Band minimum with Rashba spin–orbit coupling and a Zeeman term, in a hexagonal lattice with plane group p31m

A spin-½ particle in the infinite plane has H = p² + 0.3 p₁σy − 0.3 p₂σx + 0.05 σz + V, where p₁ and p₂ are the components of −i∇ along ∇x and across it (on the side of ∇y), and

V = 0.6 C₁ + 0.5 C₂
C₁ = sin(2x − y) − sin(x − 2y) − sin(x + y)
C₂ = sin(3x − 2y) + sin(3x − y) − sin(2x − 3y) − sin(2x + y) − sin(x − 3y) − sin(x + 2y)

The coordinates are the phases bᵢ·r of the cell's reciprocal basis, so ∇² = ∂x² + ∂x∂y + ∂y², with energies in units of ħ²b₁²/2m. Reciprocal vectors G = (h, j) have integer entries, and |G|² = h² + hj + j². Bound its least energy E₁ over all Bloch vectors.

Bounds are rounded outwards (lower ones down, upper ones up), and squared distances are rounded up. Percentages come from the printed numbers.

Term by term V ≥ −(0.6×3 + 0.5×6) = −4.8, and subdividing the cell proves V ≥ v = −3.23. First bound E₀, the least energy of p² + V, whose eigenfunction is positive and so fully symmetric.

function | t = p² | mean square
f₁ = 1 | 0 | 1
f₂ = cos x + cos y + cos(x − y) | 1 | 3/2
f₃ = cos(2x − y) + cos(x − 2y) + cos(x + y) | 3 | 3/2
f₄ = sin(2x − y) − sin(x − 2y) − sin(x + y) | 3 | 3/2
f₅ = cos 2x + cos 2y + cos(2x − 2y) | 4 | 3/2
f₆ = cos(3x − 2y) + cos(3x − y) + cos(2x − 3y) + cos(2x + y) + cos(x − 3y) + cos(x + 2y) | 7 | 3
f₇ = sin(3x − 2y) + sin(3x − y) − sin(2x − 3y) − sin(2x + y) − sin(x − 3y) − sin(x + 2y) | 7 | 3
f₈ = cos 3x + cos 3y + cos(3x − 3y) | 9 | 3/2
f₉ = cos(4x − 2y) + cos(2x − 4y) + cos(2x + 2y) | 12 | 3/2
f₁₀ = cos(4x − 3y) + cos(4x − y) + cos(3x − 4y) + cos(3x + y) + cos(x − 4y) + cos(x + 3y) | 13 | 3
f₁₁ = cos 4x + cos 4y + cos(4x − 4y) | 16 | 3/2
f₁₂ = cos(5x − 3y) + cos(5x − 2y) + cos(3x − 5y) + cos(3x + 2y) + cos(2x − 5y) + cos(2x + 3y) | 19 | 3

C₁f₁ = f₄
C₂f₁ = f₇
Vf₁ = 0.6 f₄ + 0.5 f₇
C₁f₄ = (3/2) f₁ − f₃ + f₈ − (1/2) f₉
C₂f₄ = f₂ − f₅ − (1/2) f₆ + (1/2) f₁₀ + f₁₁ − (1/2) f₁₂
Vf₄ = 0.9 f₁ + 0.5 f₂ − 0.6 f₃ − 0.5 f₅ − 0.25 f₆ + 0.6 f₈ − 0.3 f₉ + 0.25 f₁₀ + 0.5 f₁₁ − 0.25 f₁₂

Orthogonal to f₁ and f₄, p² + V ≥ t + v ≥ 1 − 3.23 = −2.23. So E = −2.284 is a lower bound if the Schur complement of p² + V − E on f₁ and f₄ is nonnegative. Each other function lowers that by at most the product of its couplings over t + v − E, which leaves [[a, b], [b, c]], with
a = 2.284 − 0.75/6.054 ≥ 2.1601
c = 7.926 − 0.375/0.054 − 0.54/2.054 − 0.375/3.054 − 0.1875/6.054 − 0.54/8.054 − 0.135/11.054 − 0.1875/12.054 − 0.375/15.054 − 0.1875/18.054 ≥ 0.4347
b = 0.9
As a > 0 and ac ≥ b², E₀ ≥ −2.284. From above, f₁ + u f₄ has energy (1.8 u + 4.5 u²)/(1 + 1.5 u²), and u = −0.19 gives E₀ ≤ −0.170. More functions give −0.33732 ≤ E₀ ≤ −0.33731.

Without V the least energy is min [p² − √(0.09 p² + 0.0025)] = −0.05, so E₁ ≥ −3.2800. Multiplying the minimizing spinor plane wave by that eigenfunction gives E₁ ≤ E₀ − 0.05 ≤ −0.3873. Completing squares, H = (p₁ + 0.15σy)² + (p₂ − 0.15σx)² − 0.045 + 0.05σz + V. A gauge field, even a matrix one, can't bring the kinetic energy below that of the spinor's modulus, so this diamagnetic inequality gives E₁ ≥ E₀ − 0.045 − 0.05 ≥ −0.4324. Or give a share s of p² to the spin terms and the rest to V, and add the two parts' least energies. These rows include the best of s = 0.1, 0.2, …, 0.9:

s | spin part ≥ | lattice part ≥ | E₁ ≥
0.2 | −0.1181 | −0.4445 | −0.5626
0.4 | −0.0674 | −0.6269 | −0.6943

V's symmetries, with the spin turned to match and time reversed for each reflection, leave 1/6 of the zone, a quadrilateral with corners Γ = (0, 0), M = (1/2, 0), M′ = (0, 1/2) and K = (1/3, 1/3). Keep 374 spinor waves, and use H ≥ p² − 0.3 |p| − 3.28 on the rest, with |p| ≥ |G| − max |k|, in a Schur complement at energy 0.4, to get a lower matrix. Cut the domain into cells, and let μ be the lower matrix's least eigenvalue at k, which is at most the lowest band there. For any point c, μ − |k − c|² is concave in k, so its least value at the corners bounds the whole cell. With rounded entries, eight triangles give E₁ ≥ −0.4071:

corners | μ there | c | squared distance to c | least difference
Γ, (0, 1/4), (1/12, 1/12) | −0.3983, −0.3783, −0.3928 | (0, 0.09) | 0.0081, 0.0256, 0.0065 | −0.4064
Γ, (1/4, 0), (1/12, 1/12) | −0.3983, −0.3782, −0.3928 | (0.08, 0) | 0.0064, 0.0289, 0.0073 | −0.4071
(0, 1/4), M′, (1/6, 1/6) | −0.3783, −0.3141, −0.3700 | (0.05, 0.22) | 0.0019, 0.0669, 0.0103 | −0.3810
(1/12, 1/12), (0, 1/4), (1/6, 1/6) | −0.3928, −0.3783, −0.3700 | (0.07, 0.11) | 0.0006, 0.0147, 0.0181 | −0.3934
(1/12, 1/12), (1/4, 0), (1/6, 1/6) | −0.3928, −0.3782, −0.3700 | (0.11, 0.07) | 0.0006, 0.0147, 0.0181 | −0.3934
(1/6, 1/6), M′, K | −0.3700, −0.3141, −0.2945 | (0.14, 0.22) | 0.0022, 0.0588, 0.0722 | −0.3729
(1/6, 1/6), M, K | −0.3700, −0.3141, −0.2945 | (0.22, 0.14) | 0.0022, 0.0588, 0.0722 | −0.3729
(1/4, 0), M, (1/6, 1/6) | −0.3782, −0.3141, −0.3700 | (0.22, 0.05) | 0.0019, 0.0669, 0.0103 | −0.3810

Ritz's value at Γ gives E₁ ≤ −0.398239. The slack is the distance to the best upper bound, as a share of E₀ − E₁ ≈ 0.0609. Now bisect the worst cell repeatedly, each half keeping its parent's bound if that is better. Here the corner values and distances aren't rounded.

method | E₁ ≥ | slack | time
diamagnetic | −0.4324 | 56% | –
sharing, s = 0.2 | −0.5626 | 270% | –
two triangles | −0.4378 | 65% | 0.3 s
eight triangles | −0.4055 | 12% | 1.8 s
30 triangles | −0.398243 | 0.0066% | 8.1 s

So −0.398243 ≤ E₁ ≤ −0.398239. The spin terms gain between 1.21 and 1.22 times what they do without V. At other couplings:

spin–orbit terms times | E₀ − E₁ | without V | a near-best k
0.5 | [0.0526, 0.0527] | 0.0500 | (0, 0)
1 | [0.0609, 0.0610] | 0.0500 | (0, 0)
1.5 | [0.0808, 0.0809] | 0.0630 | (0.03, 0.16)